The Hartree–Fock weight in HBCl⁻, from energy moments

HBCl⁻ lies in the yz plane, with z pointing from B to Cl and H on the +y side. It has B–H = 1.27 Å, B–Cl = 1.96 Å and ∠HBCl = 97°. Ĥ is the Coulomb Hamiltonian of 8 electrons (16 more are frozen) in 7 orbitals: 8a′² 2a″² 9a′² 10a′² of Hartree–Fock (RHF) in aug-cc-pVDZ, and the span of their 3 most occupied MP2 natural virtuals. Its rounded integrals define a finite-basis problem, not the continuum one. Energies are in mEh, with totals counted from E(RHF) = −484.723 Eh. The Fock levels are 8a′ −284 (68% on Cl), 2a″ −254 (96% on Cl), 9a′ −234 (75% on Cl), 10a′ −64 (83% on B), 3a″ 485, 11a′ 519 and 12a′ 633. Percentages are uncertified weights of orbitals on atoms and, below, of vectors in excitations i → a of the RHF determinant (only the largest are listed).

ψ is the lowest of 260 ¹A′ states (in Cs), with energy E₀. Bound w = |⟨Φ|ψ⟩|², for the RHF determinant Φ, from its Lanczos coefficients a_k (diagonal) and b_k, which encode its energy moments, and a sharp floor under the second level. Bounds are rounded outwards. Widths are taken from the printed bounds; other table entries, intermediate steps and diagnostics use unrounded values.

As exceptions, (V/D)², the share of the variance and the share of the slack come from the printed numbers.

The second ¹A′ level (90% 10a′ → 11a′), rounded down, is β = 325. A verified Cholesky factorization of Ĥ − β plus a rank-one term proves that only ψ lies below it (this step needs the whole matrix, and is not timed below). So w is Φ's whole weight below 325. These are the heaviest excitations in ψ, each with the norm V and mean energy D of its part of ĤΦ, and the first-order weight (V/D)² (all uncertified):
excitation | coupling V | energy D | (V/D)² | weight in ψ
10a′² → 11a′² | 58 | 651 | 0.0079 | 0.0066
10a′² → 12a′² | 64 | 925 | 0.0048 | 0.0037
10a′² → 3a″² | 40 | 601 | 0.0044 | 0.0034
8a′ 10a′ → 11a′ 12a′ | 57 | 1025 | 0.0031 | 0.0021
8a′ 2a″ → 3a″ 11a′ | 55 | 1201 | 0.0021 | 0.0018

Their V² make up 49% of the variance, b₁² = 176.77². With a₁ = 0, Cantelli's inequality gives w ≥ 325²/(325² + 176.77²) ≈ 0.771. Next, a₂ = 1147.60, so the Ritz values are 573.8 ∓ √(573.8² + 176.77²) = −26.61 and 1174.21. As E₀ is below the first, averaging (Ĥ − 1174.21)² in Φ gives w ≤ (176.77² + 1174.21²)/1200.82² ≈ 0.978 (Gauss). For the other side, the pivots of the Lanczos matrix minus β start from d₁ = −325, with d₂ = 1147.60 − 325 + 176.77²/325 = 918.7. Closing the chain with a* = β + b₂²/d₂ = 325 + 373.21²/918.7 = 476.6 makes β an eigenvalue, with the levels −34.4, 325 and 1333.6 (Gauss–Radau) and the lowest eigenvector (1, −0.1944, 0.1420). No spectrum with these moments has less weight below β (Chebyshev–Markov–Stieltjes), so w ≥ 1/(1 + 0.1944² + 0.1420²) ≈ 0.945.

Repeating this for 8 steps (1 ms to find a_k and b_k), the lowest levels also enclose E₀ (Lehmann, Ritz). The last column uses the uncertified w = 0.97082:
k | a_k | b_k | d_k | a* | E₀ ≥ | E₀ ≤ | w ≥ | w ≤ | width/(1 − w)
1 | 0 | 177 | −325 | 229 | −96.2 | 0 | 0.771 | 1 | 7.8
2 | 1148 | 373 | 919 | 477 | −34.4 | −26.6 | 0.945 | 0.978 | 1.1
3 | 1745 | 856 | 1268 | 903 | −30.2 | −28.4 | 0.9646 | 0.9737 | 0.31
4 | 1952 | 889 | 1049 | 1077 | −29.46 | −29.00 | 0.9685 | 0.9717 | 0.11
5 | 2777 | 998 | 1700 | 910 | −29.23 | −29.12 | 0.97021 | 0.97105 | 0.029
6 | 3284 | 1701 | 2373 | 1544 | −29.171 | −29.138 | 0.97064 | 0.97094 | 0.010
7 | 3057 | 1293 | 1513 | 1430 | −29.158 | −29.147 | 0.97076 | 0.97088 | 0.0041
8 | 2580 | 1036 | 1150 | 1258 | −29.1546 | −29.1512 | 0.970799 | 0.970838 | 0.0013

At k = 3, 68% of the slack is in the lower bound, whose spectrum puts 0.014 at 325. The true second level has 0.00014, and the heaviest excited levels have 0.0049 at 630 (83% 10a′² → 11a′²), 0.0045 at 1197 (11% 8a′ 9a′ 10a′ → 3a″² 11a′) and 0.0042 at 1246 (13% 8a′ 9a′ → 11a′ 12a′), uncertified. Lowering β to 148 or 42 would leave w ≥ 0.945 or 0.842. Knowing E₀ = −29.15 would give Eckart's w ≥ 325/354.15 ≈ 0.917, and Gordon's w ≤ 1/(1 + (29.15/176.77)²) ≈ 0.974, and then [0.9668, 0.9715] at k = 2, [0.9698, 0.9710] at k = 3 and [0.97057, 0.97086] at k = 4.